N-representability conditions beyond T1 and T2: 5 electrons in 6 orbitals of BeSe⁺ at 2.55 Å

BeSe⁺, with its nuclei 2.55 Å apart along z. We keep 5 electrons in 6 localized ROHF/def2-TZVP orbitals of the doublet, and freeze the other 32. Filled in the mean field: 1 = σ(Be–Se), 2 = px(Se). Half filled: 3 = py(Se). Empty: 4 = sp(Be), 5 = px(Be), 6 = σ*(Be–Se).

H = Σ h_pq E_pq + ½ Σ (pq|rs)(E_pq E_rs − δ_qr E_ps), where E_pq = a_p†a_q + b_p†b_q, and a and b annihilate up and down electrons. Our bounds are for this finite model, defined by these rounded integrals, with h_pq = h_qp, (pq|rs) = (qp|rs) = (rs|pq) and all others zero. All energies are in millihartree.
h11 = −1939, h22 = −1920, h33 = −1935, h44 = −1235, h55 = −1304, h66 = −1690, h14 = 138, h16 = 222, h25 = 77, h46 = −21
(11|11) = 391, (11|22) = 303, (11|33) = 304, (11|44) = 280, (11|55) = 301, (11|66) = 348, (22|22) = 415, (22|33) = 375, (22|44) = 174, (22|55) = 202, (22|66) = 323, (33|33) = 433, (33|44) = 172, (33|55) = 194, (33|66) = 326, (44|44) = 411, (44|55) = 331, (44|66) = 240, (55|55) = 359, (55|66) = 267, (66|66) = 348
(12|12) = 19, (13|13) = 18, (14|14) = 33, (15|15) = 36, (16|16) = 90, (23|23) = 23, (24|24) = 2, (25|25) = 15, (26|26) = 16, (34|34) = 1, (35|35) = 1, (36|36) = 16, (45|45) = 26, (46|46) = 11, (56|56) = 32
(11|14) = −47, (11|16) = 1, (11|25) = 5, (11|46) = −25, (22|14) = −31, (22|16) = −79, (22|25) = −42, (22|46) = −15, (33|14) = −31, (33|16) = −83, (33|25) = −36, (33|46) = −15, (44|14) = 29, (44|16) = 66, (44|25) = 26, (44|46) = 8, (55|14) = 2, (55|16) = 70, (55|25) = 29, (55|46) = −2, (66|14) = −34, (66|16) = −31, (66|25) = −10, (66|46) = −19
(12|15) = 12, (12|24) = −2, (12|26) = −12, (12|56) = 13, (13|34) = −1, (13|36) = −13, (14|16) = 3, (14|25) = 2, (14|46) = 17, (15|24) = −2, (15|26) = 6, (15|45) = 14, (15|56) = 33, (16|25) = 30, (16|46) = −2, (23|35) = −4, (24|45) = 2, (24|56) = −1, (26|45) = 2, (26|56) = 1, (45|56) = 12

We want a narrow window on the energy E of the lowest doublet. What should we reach for if even the three-index conditions T1 and T2 aren't enough? The variational 2-RDM (two-electron reduced density matrix) lower bound, or bootstrap, is a semidefinite program. Its unknowns are the one- and two-body moments (expectation values), and it minimizes ⟨H⟩ under conditions that the true state meets. The moments that it finds, the minimizer, need not be those of any state. They can be taken real, and averaged over spin rotations and the changes of orbitals' signs that leave H unchanged. For an open shell, averaging over rotations makes the program smaller but the bound weaker. We start with the sum rules ⟨N⟩ = 5, ⟨E_pq N⟩ = 5⟨E_pq⟩ and ⟨S²⟩ = ¾, and with ⟨O†O⟩ ≥ 0 for every O that removes two electrons (the P condition), adds two (Q) or moves one (G). Once we have added the three-index conditions, we set a target for the gap. At each step we try several further conditions, and keep the cheapest that meets the target, or else the cheapest that gains at least nine tenths as much as the best.

For orbital 1, say, n1 = E11, m1 = 2 − n1, q1 = n1 − 1, S1 is its spin, and z1, s1 and d1 project on zero, single and double occupation. A configuration lists the number of electrons in each orbital. The upper bound comes from a trial state, here the lowest doublet eigenvector, at −6384.251. Its main configurations, with their weights rounded down, are 221000 91.5%, 111011 2.0%, 211010 2.0%, 021002 1.9%, 121001 0.96%, 121100 0.28%. Numbers are computed in floating point unless they are called proved. Proved bounds are rounded outwards. Unproved energies and gains can be off by 1 in their last digit, as we round them so that they add up. Working uses the printed numbers, an expectation value given without working uses the unrounded moments, and a 0 may be a small number rounded.

P, Q and G give −6393.339, which leaves a gap of 9.088. We show a few of the moments, rounded, in units of 10⁻⁴. We mostly pick ones that differ a lot from the trial state's, or that a test below depends on.
moment | meaning | trial state | minimizer
m2 | holes in px(Se) | 493 | 3093
z2 | px(Se) empty | 35 | 63
m1n4 | holes in σ(Be–Se) times electrons in sp(Be) | 188 | 611
m1n6 | holes in σ(Be–Se) times electrons in σ*(Be–Se) | 1150 | 1903
m2q3 | holes in px(Se) times excess electrons in py(Se) | 0 | 621
S3·S4 | spin correlation of py(Se) and sp(Be) | −23 | −852
E64 | an electron from sp(Be) to σ*(Be–Se) | 225 | 1358
Against the trial state, the minimizer changes the terms of H that move no electrons by +43.12. Among the others, it saves most on moving an electron from sp(Be) to σ*(Be–Se) (−22.84), then an electron from σ(Be–Se) to σ*(Be–Se) (−20.07).

Erdahl's T1 condition is ⟨O†O + OO†⟩ ≥ 0 for any sum O of products of three annihilators. The three-body terms cancel. T2 is like T1, but for products of a creator followed by two annihilators. The negative eigenvalues of the whole T1 matrix, over spin orbitals, add up to −2516 in those units, with most weight on products of the orbitals 146 (19%), 156 (16%), 233 (10%) and 166 (8%). Those of T2 add up to −7284, led by 1†16 (8%), 1†13 (7%), 4†34 (4%) and 1†23 (3%).

To find the numbered tests, we scan thousands of simple inequalities at the minimizer, and pick a few that it breaks, favouring short ones with a large estimated gain. For contrast, we sometimes add one that it meets.

(1) An odd number of electrons in σ(Be–Se), sp(Be), px(Be) and σ*(Be–Se) leaves a net spin. With Y = m1 − n4 − n5 − n6 + 1 and T = S1 + S4 + S5 + S6, Y + 2Tz is odd, so its square is at least 1, and averaging over rotations gives 3Y² + 4T² ≥ 3.
⟨Y²⟩ = ⟨1 + 3 m1 − n4 − n5 − n6 + 2 z1 + 2 d4 + 2 d5 + 2 d6 − 2 m1n4 − 2 m1n5 − 2 m1n6 + 2 n4n5 + 2 n4n6 + 2 n5n6⟩ = 10000 + 3(1172) − 1404 − 501 − 2092 + 2(373) + 2(89) + 2(74) + 2(419) − 2(611) − 2(533) − 2(1903) + 2(38) + 2(288) + 2(326) = 6639
⟨T²⟩ = ⟨¾ s1 + ¾ s4 + ¾ s5 + ¾ s6 + 2 S1·S4 + 2 S1·S5 + 2 S1·S6 + 2 S4·S5 + 2 S4·S6 + 2 S5·S6⟩ = ¾(425) + ¾(1227) + ¾(353) + ¾(1254) + 2(38) + 2(49) + 2(−170) + 2(−7) + 2(−159) + 2(−110) ≈ 1726
⟨3Y² + 4T² − 3⟩ = 3(6639) + 4(1726) − 30000 = −3179, which is impossible. The trial state gives 923.

(2) X = m2 − q3, or 3 less the electrons in px(Se) and py(Se), takes integer values, so X² ≥ X.
⟨X⟩ = ⟨m2 − q3⟩ = 3093 − 268 = 2825
⟨X²⟩ = ⟨1 + m2 + 2 z2 − s3 − 2 m2q3⟩ = 10000 + 3093 + 2(63) − 9690 − 2(621) = 2287
⟨½X(X − 1)⟩ = ½(2287) − ½(2825) = −269, which is impossible. The trial state gives 35.

T2′ extends T2 by letting each of its two squares add its own single annihilators, on any of the same orbitals, to O.
Adding all of T1, which costs 2695, leaves 6.631. Adding all of T2′ as well, which costs 30201, leaves 0.696.

Step 1. Together they give −6384.947, which leaves a gap of 0.696. We set a target of 0.05. The unit is now 10⁻⁵.
moment | meaning | trial state | minimizer
m2 | holes in px(Se) | 4929 | 7838
S2·S5 | spin correlation of px(Se) and px(Be) | −2497 | −2876
S3·S4 | spin correlation of py(Se) and sp(Be) | −229 | −946
S3·S5 | spin correlation of py(Se) and px(Be) | −1222 | −1925
E61 | an electron from σ(Be–Se) to σ*(Be–Se) | −5489 | −6065
Against the trial state, the minimizer changes the terms of H that move no electrons by +4.85. Among the others, it saves most on moving an electron from σ(Be–Se) to σ*(Be–Se) (−2.24), then an electron from sp(Be) to σ*(Be–Se) (−1.94).

(3) X = m2 − q3, or 3 less the electrons in px(Se) and py(Se), takes integer values, so X² ≥ X.
⟨X⟩ = ⟨m2 − q3⟩ = 7838 − 690 = 7148
⟨X²⟩ = ⟨1 + m2 + 2 z2 − s3 − 2 m2q3⟩ = 100000 + 7838 + 2(424) − 99308 − 2(1012) = 7354
⟨½X(X − 1)⟩ = ½(7354) − ½(7148) = 103, so it holds. The trial state gives 345.

(4) Let T = S4 + S5, the spin of sp(Be) and px(Be), and R = S − T. They must couple to spin ½, so T·S = ½(S² + T² − R²) is 0 if T² = 0, and otherwise has these ranges: T² = ¾, −¼ to ¾; T² = 2, −½ to 1. So T² + 3 T·S ≥ 0.
⟨T²⟩ = ⟨¾ s4 + ¾ s5 + 2 S4·S5⟩ = ¾(1694) + ¾(4651) + 2(−10) ≈ 4739
⟨T·R⟩ = ⟨S1·S4 + S2·S4 + S3·S4 + S4·S6 + S1·S5 + S2·S5 + S3·S5 + S5·S6⟩ = −96 + (−70) + (−946) + (−249) + 479 + (−2876) + (−1925) + (−765) = −6448
With T·S = T² + T·R, ⟨T² + 3 T·S⟩ = ⟨4 T² + 3 T·R⟩ = 4(4739) + 3(−6448) = −388, which is impossible. The trial state gives 1264.

(5) While px(Be) holds one electron, the other orbitals have spin 0 or 1, to make ½ in all. Then S5·S = ½(S² + S5² − (S − S5)²) is ¾ or −¼. So S5·S ≥ −¼ s5.
⟨S5·S⟩ = ⟨¾ s5 + S1·S5 + S2·S5 + S3·S5 + S4·S5 + S5·S6⟩ = ¾(4651) + 479 + (−2876) + (−1925) + (−10) + (−765) ≈ −1609
⟨¼ s5 + S5·S⟩ = ¼(4651) + (−1609) ≈ −446, which is impossible. The trial state gives 261.

We can ask that a few orbitals have a positive reduced density matrix, with only the electron numbers and spins that the other orbitals can complete. Its higher moments are new unknowns, shared with any other condition on those orbitals. Three-positivity is ⟨O†O⟩ ≥ 0 for every O with terms of degree one and three, with the three-body moments as new unknowns.
A condition's cost is its number of Lagrange multipliers: one for an equation or inequality, and r(r + 1)/2 for each spin block with r rows, which makes 2034 for P, Q and G. Its least eigenvalue is that of its matrix at the current minimizer, in the moments' units, with a row for each distinct product of operators. Its gain is the rise in the bound when we add it and solve again. A density matrix has a row for each allowed state. Higher moments are chosen to make the least eigenvalue as large as possible, even where kept conditions share them.
To search for good orbitals for a type and size of condition, we find its least eigenvalue on up to 20 sets, and try those where it is lowest. Other candidates may just take the orbitals of a numbered test.
condition | cost | least eigenvalue | gain
(5) for every choice of orbitals | 6 | – | 0.075
(4) for every choice of orbitals | 15 | – | 0.013
density matrix of {2,3,5} | 104 | −7.5 | 0.031
density matrix of {1,2,3,5} | 846 | −2.7 | 0.089
density matrix of {2,3,4,5} | 846 | −2.6 | 0.031
density matrix of {2,3,5,6} | 846 | −4.3 | 0.175
density matrices of all triples | 2080 | −7.5 | 0.045
three-positivity on {2,3,5,6} | 5732 | −80 | 0.099
three-positivity on {1,2,3,5,6} | 21330 | −131 | 0.213
three-positivity on {2,3,4,5,6} | 21330 | −83 | 0.111
We keep three-positivity on {1,2,3,5,6}, and the gap falls to 0.483.

Step 2. The unit is now 10⁻⁴.
moment | meaning | trial state | minimizer
m2 | holes in px(Se) | 493 | 738
S2·S4 | spin correlation of px(Se) and sp(Be) | 0 | −45
S3·S4 | spin correlation of py(Se) and sp(Be) | −23 | −86
E61 | an electron from σ(Be–Se) to σ*(Be–Se) | −549 | −611
E64 | an electron from sp(Be) to σ*(Be–Se) | 225 | 322

The Brillouin conditions are ⟨[H, E_pq]⟩ = 0, which holds in any eigenstate.
condition | cost | least eigenvalue | gain
Brillouin conditions | 15 | – | 0.001
density matrix of {1,2,3} | 104 | −0.23 | 0.031
density matrix of {1,2,3,5} | 846 | −0.13 | 0.059
density matrix of {1,2,3,6} | 846 | −0.08 | 0.057
density matrix of {2,3,5,6} | 846 | −0.16 | 0.060
three-positivity on {2,3,4,6} | 5732 | −0.29 | 0.001
three-positivity on {1,2,3,4,6} | 21330 | −1.7 | 0.074
three-positivity on {1,2,4,5,6} | 21330 | −5.7 | 0.409
We keep three-positivity on {1,2,4,5,6}, and the gap falls to 0.074.

Step 3. The unit is now 10⁻⁵.
moment | meaning | trial state | minimizer
s3 | py(Se) singly occupied | 100000 | 99862
S3·S4 | spin correlation of py(Se) and sp(Be) | −229 | −353
S3·S6 | spin correlation of py(Se) and σ*(Be–Se) | −27 | −169
E61 | an electron from σ(Be–Se) to σ*(Be–Se) | −5489 | −5580
E64 | an electron from sp(Be) to σ*(Be–Se) | 2249 | 2409

condition | cost | least eigenvalue | gain
density matrix of {1,3,6} | 104 | −0.44 | 0.002
density matrix of {1,2,3,6} | 846 | −0.13 | 0.012
density matrix of {1,3,4,6} | 846 | −0.37 | 0.008
density matrix of {1,3,5,6} | 846 | −0.13 | 0.007
three-positivity on {1,3,4,6} | 5732 | −3.2 | 0.002
three-positivity on {1,2,3,4,6} | 21330 | −3.3 | 0.009
three-positivity on {1,3,4,5,6} | 21330 | −3.3 | 0.010
We keep the density matrix of {1,2,3,6}, and the gap falls to 0.062.

Step 4.
moment | meaning | trial state | minimizer
s3 | py(Se) singly occupied | 100000 | 99910
S3·S4 | spin correlation of py(Se) and sp(Be) | −229 | −337
S3·S6 | spin correlation of py(Se) and σ*(Be–Se) | −27 | −104
E61 | an electron from σ(Be–Se) to σ*(Be–Se) | −5489 | −5561
E64 | an electron from sp(Be) to σ*(Be–Se) | 2249 | 2385
Against the trial state, the minimizer changes the terms of H that move no electrons by +0.597. Among the others, it saves most on moving an electron from σ(Be–Se) to σ*(Be–Se) (−0.284), then an electron from sp(Be) to σ*(Be–Se) (−0.264).

condition | cost | least eigenvalue | gain
density matrix of {1,4,6} | 104 | 0.01 | 0.006
density matrix of {1,2,4,6} | 846 | 0 | 0.015
density matrix of {1,3,4,6} | 846 | −0.05 | 0.015
density matrix of {1,4,5,6} | 846 | 0 | 0.020
three-positivity on {1,4,5,6} | 5732 | 0.06 | 0.000
three-positivity on {1,2,3,4,6} | 21330 | −0.38 | 0.004
three-positivity on {1,3,4,5,6} | 21330 | 0 | 0.003
The last addition has raised the gain of the density matrix of {1,3,4,6} from 0.008 to 0.015. We keep the density matrix of {1,4,5,6}, and the gap falls to 0.042.

These four additions cost 44352, and meet the target. Leaving out each addition in turn would lose 0.090, 0.233, 0.017 and 0.020. With our additions but without T2′, the gap would be 0.103. For the member of the multiplet with Sz = S, which S₊ annihilates, instead of the average over rotations, P, Q, G, T1 and T2′ alone would leave 0.203.

For the conditions that we kept, the Lagrange multipliers write H as a constant plus terms with nonnegative expectation values (a sum-of-squares certificate, too long to print). Rounding them and the trial state, checking in exact arithmetic and rounding the result outwards proves −6384.294 ≤ E ≤ −6384.251.
Evaluating the certificate in the trial state shows where the remaining gap is, rounded so as to add up: 0.001 in Q, 0.017 in all of T2′, 0.010 in three-positivity on {1,2,3,5,6}, 0.009 in three-positivity on {1,2,4,5,6}, 0.004 in the density matrix of {1,2,3,6} and 0.001 in the density matrix of {1,4,5,6}. The other conditions have under 0.001 each.